Three electrons on a sphere around a monopole

Three electrons move on a continuous sphere of radius R = 8 bohr, pierced evenly by five flux quanta (all Landau levels, no Zeeman term). In units of R and ħ²/mR², and with kinetic momenta π, H = Σ½πᵢ² + ΣV over three pairs, with V = 8/r along the chord r. E is the lowest level with S = 3/2, L = 3/2.

Bounds are rounded outwards (lower ones down, upper ones up). Gaps come from the printed numbers.

Shells l = 5/2, 7/2, 9/2, 11/2, … have energies 1.25, 4.75, 9.25, 14.75, … This symmetry first occurs in the configuration (5/2)³, and has 1, 2, 2, 1, 1, 4, 1, … multiplets at kinetic energies 3.75, 7.25, 10.75, 11.75, 14.25, 15.25, 17.25, … So r ≤ 2 gives E ≥ 3.75 + 3 × 4 = 15.75.

In Legendre polynomials 1/r = ΣPₖ and r = 4/3 − (4/5)P₁ − (4/21)P₂ − (4/45)P₃ − (4/77)P₄ − … By exchange symmetry and angular momentum J, that state and the first of some other symmetries have these numbers of pairs.
pair | J | ⟨1/r⟩ = ⟨P₀⟩ + ⟨P₁⟩ + … | ⟨r⟩ | S = 3/2, L = 3/2 | S = 1/2, L = 3/2 | S = 3/2, L = 5/2 | S = 1/2, L = 1/2
(5/2)², antisymmetric | 0 | 1 − 5/7 + 5/14 − 5/42 + 1/42 + … = 6/11 | 24/13 | 0 | 0 | 2/3 | 0
(5/2)², antisymmetric | 2 | 1 − 23/49 + 1/28 + 29/588 − 1/84 + … = 325/539 | 1700/1001 | 15/7 | 3/7 | 5/6 | 3/2
(5/2)², antisymmetric | 4 | 1 + 5/49 − 5/28 − 95/1764 − 1/252 + … = 4199/4851 | 1292/1001 | 6/7 | 15/14 | 3/2 | 0
(5/2)², symmetric | 1 | 1 − 31/49 + 23/98 − 11/294 − 1/294 + … = 130/231 | 1800/1001 | 0 | 6/5 | 0 | 0
(5/2)², symmetric | 3 | 1 − 11/49 − 29/196 + 79/1764 + 19/1764 + … = 1105/1617 | 1.53656 | 0 | 3/10 | 0 | 3/2
For S = 3/2, L = 3/2, first order is 3.75 + 8 × (1.29208 + 0.74194), so E ≤ 20.023. Bazley's V ≥ Π(ΠV⁻¹Π)⁻¹Π, with Π projecting on this configuration, puts 1/⟨r⟩ for ⟨1/r⟩, giving 3.75 + 8 × (1.26176 + 0.66409) ≈ 19.157, but the untouched levels start at 7.25, so only that much is proved.

Projecting V + c on all products under a kinetic cut leaves the others above cut − 3c. For example 1/(V + 9.6) ≈ 0.0616 − 0.0182P₁ − 0.0102P₂ − 0.00645P₃ − … Against Rayleigh–Ritz there, relative to the Coulomb shift 15.6:
cut | multiplets | c | lower | upper | gap | time
10.75 | 3 | 0 | 10.750 | 19.518 | 56% | 20 ms
15.25 | 7 | 0 | 15.250 | 19.392 | 27% | 30 ms
23.25 | 19 | 1.2 | 19.3554 | 19.3591 | 0.024% | 0.095 s
33.25 | 40 | 4.6 | 19.3567 | 19.3580 | 0.0083% | 0.35 s
48.25 | 82 | 9.6 | 19.35716 | 19.35766 | 0.0032% | 1.8 s
At the last cut c = 0 would give 19.35693. Altogether 19.35716 ≤ E ≤ 19.35766. In the trial state's main configurations, the projected (and trial) state has weight 0.909 (0.909) in (5/2)³, 0.074 (0.074) in (5/2)²(7/2), 0.013 (0.013) in (5/2)(7/2)², 0.002 (0.002) in (5/2)(7/2)(9/2) and 0.001 (0.001) in (5/2)²(9/2), and its pairs average P₁ ≈ −0.364 (−0.364), P₂ ≈ −0.067 (−0.067) and P₃ ≈ 0.079 (0.079).

The same method encloses those other symmetries' lowest levels.
symmetry | first in | first order | lowest level | against E
S = 1/2, L = 3/2 | (5/2)³ | 3.75 + 8 × (0.25842 + 0.92742 + 0.67532 + 0.20501) ≈ 20.279 | [19.5193, 19.5218] | 0.16164 to 0.16464 above
S = 3/2, L = 5/2 | (5/2)³ | 3.75 + 8 × (0.36364 + 0.50247 + 1.29839) ≈ 21.066 | [20.0219, 20.0235] | 0.66424 to 0.66634 above
S = 1/2, L = 1/2 | (5/2)³ | 3.75 + 8 × (0.90445 + 1.02505) ≈ 19.186 | [18.9550, 18.9563] | 0.40086 to 0.40266 below